What does it cost to align the spins of Th¹⁷⁺?

The thorium ion Th¹⁷⁺ has 73 electrons and a fixed nucleus, with H = Σᵢ(−½∇ᵢ² − 90/rᵢ) + W (continuum, nonrelativistic, atomic units), where W sums 1/rᵢⱼ over 2628 pairs. Bound the lowest energy E(S) at total spin S = 1/2, 11/2, 23/2, 33/2, 45/2, 55/2, 63/2, 71/2 and 73/2, and compare it with the ground state's, E₀.

Bounds, including those on the percentage cost of full polarization, are rounded outwards (lower ones down, upper ones up). Gaps and percentages come from the printed numbers.

The Hartree–Fock determinant [Xe] 4f¹⁴ 5d⁵ ⁶S gives E₀ ≤ −24268. A multiplet of spin S or more has a component with 73/2 + S electrons up and 73/2 − S down, which fill levels separately. Without W, shell n holds n² of each at −4050/n²:

S | up, by shell | down, by shell | Σ 1/(2n²) | E(S) ≥
1/2 | 1 + 4 + 9 + 16 + 7 | 1 + 4 + 9 + 16 + 6 | 213/50 | −34506
11/2 | 1 + 4 + 9 + 16 + 12 | 1 + 4 + 9 + 16 + 1 | 213/50 | −34506
23/2 | 1 + 4 + 9 + 16 + 18 | 1 + 4 + 9 + 11 | 3363/800 | −34051
33/2 | 1 + 4 + 9 + 16 + 23 | 1 + 4 + 9 + 6 | 1659/400 | −33595
45/2 | 1 + 4 + 9 + 16 + 25 + 4 | 1 + 4 + 9 | 73/18 | −32850
55/2 | 1 + 4 + 9 + 16 + 25 + 9 | 1 + 4 + 4 | 277/72 | −31163
63/2 | 1 + 4 + 9 + 16 + 25 + 13 | 1 + 4 | 265/72 | −29813
71/2 | 1 + 4 + 9 + 16 + 25 + 17 | 1 | 233/72 | −26213
73/2 | 1 + 4 + 9 + 16 + 25 + 18 | 0 | 11/4 | −22275

This already excludes S = 73/2 for the ground state. Smearing the 73 electrons to Gaussians of width s lowers their repulsion, and their difference from a screening charge (charges q shaped like exp(−r²/a²)) has a positive Coulomb energy. Dropping that square gives Onsager's inequality W ≥ Σᵢu(rᵢ) − D, with u(r) = maxₛ[Σq erf(r/√(a² + s²))/r − 1/(√(2π)s)] and D = ΣΣqq′/√(π(a² + a′²)). That leaves independent electrons, whose lowest levels we add up. In −½∇² − 90/r + u with no condition on the spin, (q, a) = (3.4, 0.022), (13.6, 0.08), (32.3, 0.24), (23.6, 0.58) gives D ≤ 8496.53 and, per electron, the lower bounds 1s² −3567.40, 2s² −630.89, 2p⁶ −612.06, 3s² −168.75, 3p⁶ −159.20, 3d¹⁰ −140.92, 4s² −52.00, 4p⁶ −47.54, 4d¹⁰ −39.09, 4f¹⁴ −27.40, 5s² −20.31, 5p⁶ −18.49, 5d⁵ −15.22, so E₀ ≥ −16162.24 − 8496.53 ≥ −24659.

Refitting the screening for each S, and taking a determinant of that spin, brackets each excitation energy:

S | determinant | E(S) ≤ | E(S) ≥ | E(S) − E₀
1/2 | [Xe] 4f¹⁴ 5d⁵ | −24267 | −24659 | 0 to 392
11/2 | [Kr] 4d¹⁰ 4f¹⁴ 5s² 5p³ 5d⁵ 5f³ | −24248 | −24637 | 0 to 411
23/2 | [Kr] 4d¹⁰ 4f⁹ 5s 5p³ 5d⁵ 5f⁷ 6s 6p | −24156 | −24533 | 0 to 503
33/2 | [Kr] 4d⁷ 4f⁷ 5s 5p³ 5d⁵ 5f⁷ 5g³ 6s 6p³ | −24008 | −24372 | 0 to 651
45/2 | [Ar] 3d¹⁰ 4s 4p³ 4d⁵ 4f⁷ 5s 5p³ 5d⁵ 5f⁷ 5g⁹ 6s 6p³ | −23747 | −24092 | 176 to 912
55/2 | [Ar] 3d⁵ 4s 4p³ 4d⁵ 4f⁷ 5s 5p³ 5d⁵ 5f⁷ 5g⁹ 6s 6p³ 6d⁵ | −22981 | −23293 | 975 to 1678
63/2 | [Ne] 3s 3p³ 3d⁵ 4s 4p³ 4d⁵ 4f⁷ 5s 5p³ 5d⁵ 5f⁷ 5g⁹ 6s 6p³ 6d⁵ 6f⁴ | −22240 | −22521 | 1747 to 2419
71/2 | 1s² 2s 2p³ 3s 3p³ 3d⁵ 4s 4p³ 4d⁵ 4f⁷ 5s 5p³ 5d⁵ 5f⁷ 5g⁹ 6s 6p³ 6d⁵ 6f⁷ 7s | −19536 | −19755 | 4513 to 5123
73/2 | 1s 2s 2p³ 3s 3p³ 3d⁵ 4s 4p³ 4d⁵ 4f⁷ 5s 5p³ 5d⁵ 5f⁷ 5g⁹ 6s 6p³ 6d⁵ 6f⁷ 7s 7p | −15859 | −16043 | 8225 to 8800

Here are the certificates for four of these rows. For S = 33/2, (q, a) = (3.4, 0.022), (13.3, 0.08), (26.7, 0.22), (29.1, 0.66) and D ≤ 7772.46 (the unrounded sum of self-energies near 210, 882, 1293, 512 and cross terms near 615, 463, 169, 1712, 657, 1260). For S = 45/2, (q, a) = (2.7, 0.02), (10.2, 0.067), (24.1, 0.18), (35.3, 0.62) and D ≤ 7459.81 (the unrounded sum of self-energies near 145, 619, 1287, 802 and cross terms near 444, 405, 173, 1444, 652, 1487). For S = 63/2, (q, a) = (3, 0.021), (11, 0.072), (23.1, 0.25), (35, 0.7) and D ≤ 6315.24 (the unrounded sum of self-energies near 171, 670, 852, 698 and cross terms near 496, 312, 169, 1102, 617, 1227). For S = 73/2, (q, a) = (3.2, 0.034), (12.4, 0.12), (28.5, 0.34), (28.6, 0.85) and D ≤ 5326.66 (the unrounded sum of self-energies near 120, 511, 953, 384 and cross terms near 359, 301, 121, 1106, 466, 1005). Lower bounds on the filled levels:

subshell | S = 33/2 | S = 45/2 | S = 63/2 | S = 73/2
1s | 1↑ 1↓ −3582.62 | 1↑ 1↓ −3592.93 | 1↑ 1↓ −3636.48 | 1↑ −3738.08
2s | 1↑ 1↓ −645.51 | 1↑ 1↓ −653.71 | 1↑ 1↓ −692.80 | 1↑ −744.40
2p | 3↑ 3↓ −626.82 | 3↑ 3↓ −635.32 | 3↑ 3↓ −675.63 | 3↑ −734.83
3s | 1↑ 1↓ −182.13 | 1↑ 1↓ −188.46 | 1↑ −214.25 | 1↑ −235.49
3p | 3↑ 3↓ −172.70 | 3↑ 3↓ −179.23 | 3↑ −206.22 | 3↑ −229.69
3d | 5↑ 5↓ −154.68 | 5↑ 5↓ −161.57 | 5↑ −191.65 | 5↑ −218.33
4s | 1↑ 1↓ −61.58 | 1↑ −65.43 | 1↑ −77.32 | 1↑ −86.28
4p | 3↑ 3↓ −57.16 | 3↑ −61.08 | 3↑ −73.32 | 3↑ −82.95
4d | 5↑ 2↓ −48.89 | 5↑ −52.94 | 5↑ −66.09 | 5↑ −76.45
4f | 7↑ −37.73 | 7↑ −42.09 | 7↑ −56.93 | 7↑ −67.05
5s | 1↑ −24.42 | 1↑ −25.67 | 1↑ −30.78 | 1↑ −34.48
5p | 3↑ −22.45 | 3↑ −23.69 | 3↑ −28.80 | 3↑ −32.66
5d | 5↑ −18.89 | 5↑ −20.06 | 5↑ −25.21 | 5↑ −29.14
5f | 7↑ −14.38 | 7↑ −15.46 | 7↑ −20.56 | 7↑ −24.11
5g | 3↑ −9.88 | 9↑ −10.79 | 9↑ −14.93 | 9↑ −17.83
6s | 1↑ −12.16 | 1↑ −12.61 | 1↑ −14.44 | 1↑ −15.78
6p | 3↑ −11.31 | 3↑ −11.75 | 3↑ −13.52 | 3↑ −14.87
6d | empty | empty | 5↑ −11.88 | 5↑ −13.14
6f | empty | empty | 4↑ −9.81 | 7↑ −10.80
7s | empty | empty | empty | 1↑ −8.82
7p | empty | empty | empty | 1↑ −8.37

So E(33/2) ≥ −16599.51 − 7772.46 ≥ −24372, E(45/2) ≥ −16631.43 − 7459.81 ≥ −24092, E(63/2) ≥ −16204.90 − 6315.24 ≥ −22521 and E(73/2) ≥ −10716.19 − 5326.66 ≥ −16043. As −24092 > −24268, every ground state of Th¹⁷⁺ has S ≤ 43/2. S = 33/2 is not excluded: its determinant is 260 above the best one, but its gap is 364. Between neighbouring rows the bounds prove E(45/2) < E(55/2), E(55/2) < E(63/2), E(63/2) < E(71/2) and E(71/2) < E(73/2).

Each gap, split by evaluating the steps in the determinant, against its exchange energy X (uncertified):

S | gap | smearing loss | dropped square | the rest | X | gap/X
1/2 | 392 | 170 | 219 | 3 | 404 | 0.97
11/2 | 389 | 169 | 217 | 3 | 405 | 0.96
23/2 | 377 | 164 | 211 | 2 | 399 | 0.94
33/2 | 364 | 157 | 205 | 2 | 394 | 0.92
45/2 | 345 | 147 | 195 | 3 | 394 | 0.88
55/2 | 312 | 131 | 178 | 3 | 376 | 0.83
63/2 | 281 | 116 | 163 | 2 | 370 | 0.76
71/2 | 219 | 88 | 129 | 2 | 342 | 0.64
73/2 | 184 | 67 | 115 | 2 | 319 | 0.58

From S = 1/2 to 73/2 the antiparallel pairs, which no Fermi hole keeps apart, go from 1332 to 0, and the smearing loss from 42% to 21% of X. Full polarization costs between 33.8% and 35.7% of the total binding energy.